Weighted clusters for the spin-1/2 XXZ model on the bilayer maple-leaf lattice, J = (−1, 1, 0.6, 0.8), Δ = 2

Spins 1/2 sit on the infinite bilayer maple-leaf lattice. Its 2D cell has twelve sites (A1 to A12), and A10(0,−1) is A10 shifted by (0,−1) cells. Each cell's 36 bonds form four symmetry classes:
class 1, J₁ = −1: A1–A2, A1–A4, A2–A4, A3–A5, A3–A10, A5–A10, A6–A9, A6–A12, A7–A8, A7–A11, A8–A11, A9–A12 (in a layer, making triangles)
class 2, J₂ = 1: A1–A10(0,−1), A2–A5(1,0), A3–A4, A6–A11, A7–A9(−1,0), A8–A12(0,1) (in a layer, making dimers)
class 3, J₃ = 0.6: A1–A3(0,−1), A1–A5(1,0), A2–A3, A2–A10(1,0), A4–A5, A4–A10(0,−1), A6–A7, A6–A8(0,−1), A7–A12(−1,0), A8–A9(−1,0), A9–A11, A11–A12(0,1) (in a layer, making hexagons)
class 4, J₄ = 0.8: A1–A12, A2–A9, A3–A11, A4–A6, A5–A7, A8–A10 (rungs, making dimers)
H = Σ J (SˣᵢSˣⱼ + SʸᵢSʸⱼ + Δ SᶻᵢSᶻⱼ) counts each bond once, with Δ = 2 and ħ = 1. Bound the ground-state energy per site, e.

Bounds are rounded outwards (lower ones down, upper ones up). Gaps and percentages come from the printed numbers.

Let t₁, t₂, t₃, t₄ be the means of ⟨SˣSˣ + SʸSʸ⟩ over each class and z₁, z₂, z₃, z₄ those of ⟨SᶻSᶻ⟩ over each class. Then e = −t₁ + 0.5 t₂ + 0.6 t₃ + 0.4 t₄ − 2z₁ + z₂ + 1.2 z₃ + 0.8 z₄. One bond splits by its total Sᶻ, with levels 0, 1, −0.5 in class 1; −1, 0, 0.5 in class 2; −0.6, 0, 0.3 in class 3; −0.8, 0, 0.4 in class 4. Term by term, e ≥ −0.5 − (1/2) × 1 − 0.6 − (1/2) × 0.8 = −2.0000.

Any state bounds e from above. These repeat a unit along the given cell vectors, perhaps with commuting or disjoint gates on top, so that interval arithmetic can evaluate them on the infinite lattice.
optimized unit | repeated by | e ≤
twelve unentangled spins | (1,0) (0,1) | −1.25 + 10⁻⁶
twelve spins with 36 commuting gates exp(−iθSᶻSᶻ), one a bond, in local axes | (1,0) (0,1) | −1.2870
two 12-site clusters | (1,2) (1,0) | −1.2816
two 12-site clusters joined by six 4-site gates | (1,2) (1,0) | −1.2880

For Anderson's cluster bound, spread one cell's total couplings, −12 for t₁, 6 for t₂, 7.2 for t₃, 4.8 for t₄, −24 for z₁, 12 for z₂, 14.4 for z₃ and 9.6 for z₄, over the matching terms in a cluster, to make an operator W. Averaged over its symmetry copies, ⟨W⟩ = 12e in the ground state, so e ≥ λ/12 for its lowest eigenvalue λ. The weights can be tuned, and other terms added with weights that cancel over equivalent places, since neither changes that average. These are six of 50 clusters tried with tuned weights, each the best trade-off of bound and simplicity in its size range, except V, picked as a weaker contrast:
I, a triangle with three of its ten neighbours: A1, A4, A10(0,−1), A3(0,−1), A2, A8(0,−1)
II, a square with four of its 14 neighbours: A1, A12, A7(1,0), A5(1,0), A2, A9, A4(1,0), A6(1,0)
III, a class-2 bond with its eight neighbours: A1, A10(0,−1), A4, A3(0,−1), A2, A5(0,−1), A5(1,0), A2(−1,−1), A12, A8(0,−1)
IV, a class-2 bond with its eight neighbours and two further sites: A1, A10(0,−1), A4, A3(0,−1), A2, A5(0,−1), A5(1,0), A2(−1,−1), A12, A8(0,−1), A9, A7(0,−1)
V, a class-1 triangle with six of its nine neighbours and three further sites: A1, A2, A4, A3, A5(1,0), A10(0,−1), A6, A9, A12, A11, A7(1,0), A8(0,−1)
VI, a class-2 bond with its eight neighbours and four further sites: A1, A10(0,−1), A4, A3(0,−1), A2, A5(0,−1), A5(1,0), A2(−1,−1), A12, A8(0,−1), A6, A11(0,−1), A9, A7(0,−1)

The table has certified lower bounds on e, with the number of free weights in brackets. The gap is from a row's best bound to the best trial state's energy, relative to that energy's magnitude, 1.2880.
cluster | sites | bonds by class | equal weights | tuned weights | added pair terms | added four-site terms | gap | seconds
I | 6 | 4+1+2+1 | −1.3629 | −1.3284 (8) | none free | −1.3284 (10) | 3.1% | 0.3
II | 8 | 2+2+4+4 | −1.3384 | −1.3040 (8) | −1.3038 (10) | −1.3036 (19) | 1.2% | 0.8
III | 10 | 6+4+4+2 | −1.3302 | −1.2958 (10) | −1.2949 (16) | not run | 0.54% | 1
IV | 12 | 8+4+4+4 | −1.3269 | −1.2939 (14) | −1.2917 (32) | not run | 0.29% | 7
V | 12 | 6+6+6+6 | −1.3094 | −1.3070 (2) | none free | not run | 1.5% | 1
VI | 14 | 12+4+6+6 | −1.3255 | −1.2931 (22) | −1.2911 (54) | not run | 0.24% | 49
On VI, tuned weights close 86% of the gap from −1.3255 and added pair terms 5.3%. The 10 sites of III beat the 12 of V by 0.0121.

Number the sites of III from 1 to 10. Each row's terms share its weight evenly.
for | terms | equal weight | mean in a ground state of that W | tuned weight
t₁ | 1–3, 2–4 | −4 | 0.011 | −1.9
t₁ | 1–5, 2–6 | −4 | 0.018 | −10.4
t₁ | 3–5, 4–6 | −4 | 0.007 | 0.3
t₂ | 1–2 | 1.5 | −0.050 | 3.6
t₂ | 5–7, 6–8 | 3 | −0.155 | 1.7
t₂ | 9–10 | 1.5 | −0.153 | 0.7
t₃ | 1–4, 2–3 | 3.6 | −0.079 | 4.2
t₃ | 1–7, 2–8 | 3.6 | −0.092 | 3
t₄ | 1–9, 2–10 | 4.8 | −0.116 | 4.8
z₁ | 1–3, 2–4 | −8 | 0.230 | −5
z₁ | 1–5, 2–6 | −8 | 0.223 | −22.7
z₁ | 3–5, 4–6 | −8 | 0.233 | 3.7
z₂ | 1–2 | 3 | −0.222 | 25.8
z₂ | 5–7, 6–8 | 6 | −0.245 | −11.8
z₂ | 9–10 | 3 | −0.236 | −2
z₃ | 1–4, 2–3 | 7.2 | −0.236 | 1.3
z₃ | 1–7, 2–8 | 7.2 | −0.227 | 13.1
z₄ | 1–9, 2–10 | 9.6 | −0.230 | 9.6
Equal weights let t₂ be −0.155 on 5–7 but −0.050 on the equivalent 1–2. Tuning gives these two terms the weights 0.85 and 3.6, and both means become −0.077 in a mixture of the tuned W's lowest states. For total Sᶻ = 0, 1, 2, 3, 4, W's lowest levels are −15.5485, −15.2730, −14.6268, −13.2778, −11.3998, and no other sector goes below the least of them. With these rounded weights, interval Cholesky factorization proves W ≥ −15.5485, so e ≥ −1.2958.

That optimum still tells apart operators that the lattice makes equivalent. Added terms equalize the set below, the best of up to four tried, using one of the six further free weights.
added terms | mean beforehand | weight
Sᶻ₁Sᶻ₆, Sᶻ₂Sᶻ₅ | −0.235 | 6.2
Sᶻ₃Sᶻ₇, Sᶻ₄Sᶻ₈ | −0.238 | −6.2
The 18 earlier weights are now −2.8, −7.9, −1.3, 4, 1.3, 0.7, 4.4, 2.8, 4.8, −15, −12.4, 3.4, 22.5, −8.5, −2, −1.3, 15.7, 9.6. With this rounding, W ≥ −15.5416, so e ≥ −1.2952, a gain of 0.0006. The table's −1.2949 comes from a separate certificate, with all 16 free weights tuned to seven decimals.

The best lower bound is the table's entry for VI with added pair terms, whose certificate isn't printed. So −1.2911 ≤ e ≤ −1.2880, which is 0.0380 to 0.0411 below the unentangled state's −1.25. Quantum Monte Carlo on 768 sites at temperature 1/40 gives an uncertified −1.2884 ± 0.0002.
uncertified mean | optimum of cluster VI | best trial state | difference × coefficient in e
t₁ | 0.0076 | 0.0034 | 0.0042
t₂ | −0.0714 | −0.0678 | 0.0018
t₃ | −0.0459 | −0.0377 | 0.0049
t₄ | −0.0511 | −0.0486 | 0.0010
z₁ | 0.2380 | 0.2401 | −0.0042
z₂ | −0.2431 | −0.2447 | −0.0016
z₃ | −0.2401 | −0.2415 | −0.0017
z₄ | −0.2406 | −0.2425 | −0.0015
The last column adds up to 0.0029, which differs from cluster VI's gap of 0.0031 owing to rounding.

Retuning cluster IV, without added terms, at other values of Δ gives these bounds, beside some of its uncertified means:
Δ | e ≥ | z₁ | z₂ | z₃ | z₄
0.5 | −0.7172 | −0.02 | −0.06 | −0.04 | −0.05
1 | −0.7829 | 0.08 | −0.13 | −0.12 | −0.12
1.5 | −1.0046 | 0.21 | −0.23 | −0.22 | −0.22
2.5 | −1.5956 | 0.24 | −0.25 | −0.24 | −0.24
3 | −1.9017 | 0.25 | −0.25 | −0.25 | −0.25
4 | −2.5193 | 0.25 | −0.25 | −0.25 | −0.25
Used as a trial state at another Δ, the original ground state has energy e + (−z₁ + 0.5 z₂ + 0.6 z₃ + 0.4 z₄)(Δ − 2), which can't be below that row's bound. Since e ≤ −1.2880, Δ = 3 gives −z₁ + 0.5 z₂ + 0.6 z₃ + 0.4 z₄ ≥ (−1.9017 + 1.2880)/1 ≥ −0.614 and Δ = 1.5 gives −z₁ + 0.5 z₂ + 0.6 z₃ + 0.4 z₄ ≤ (−1.0046 + 1.2880)/(−0.5) ≤ −0.566.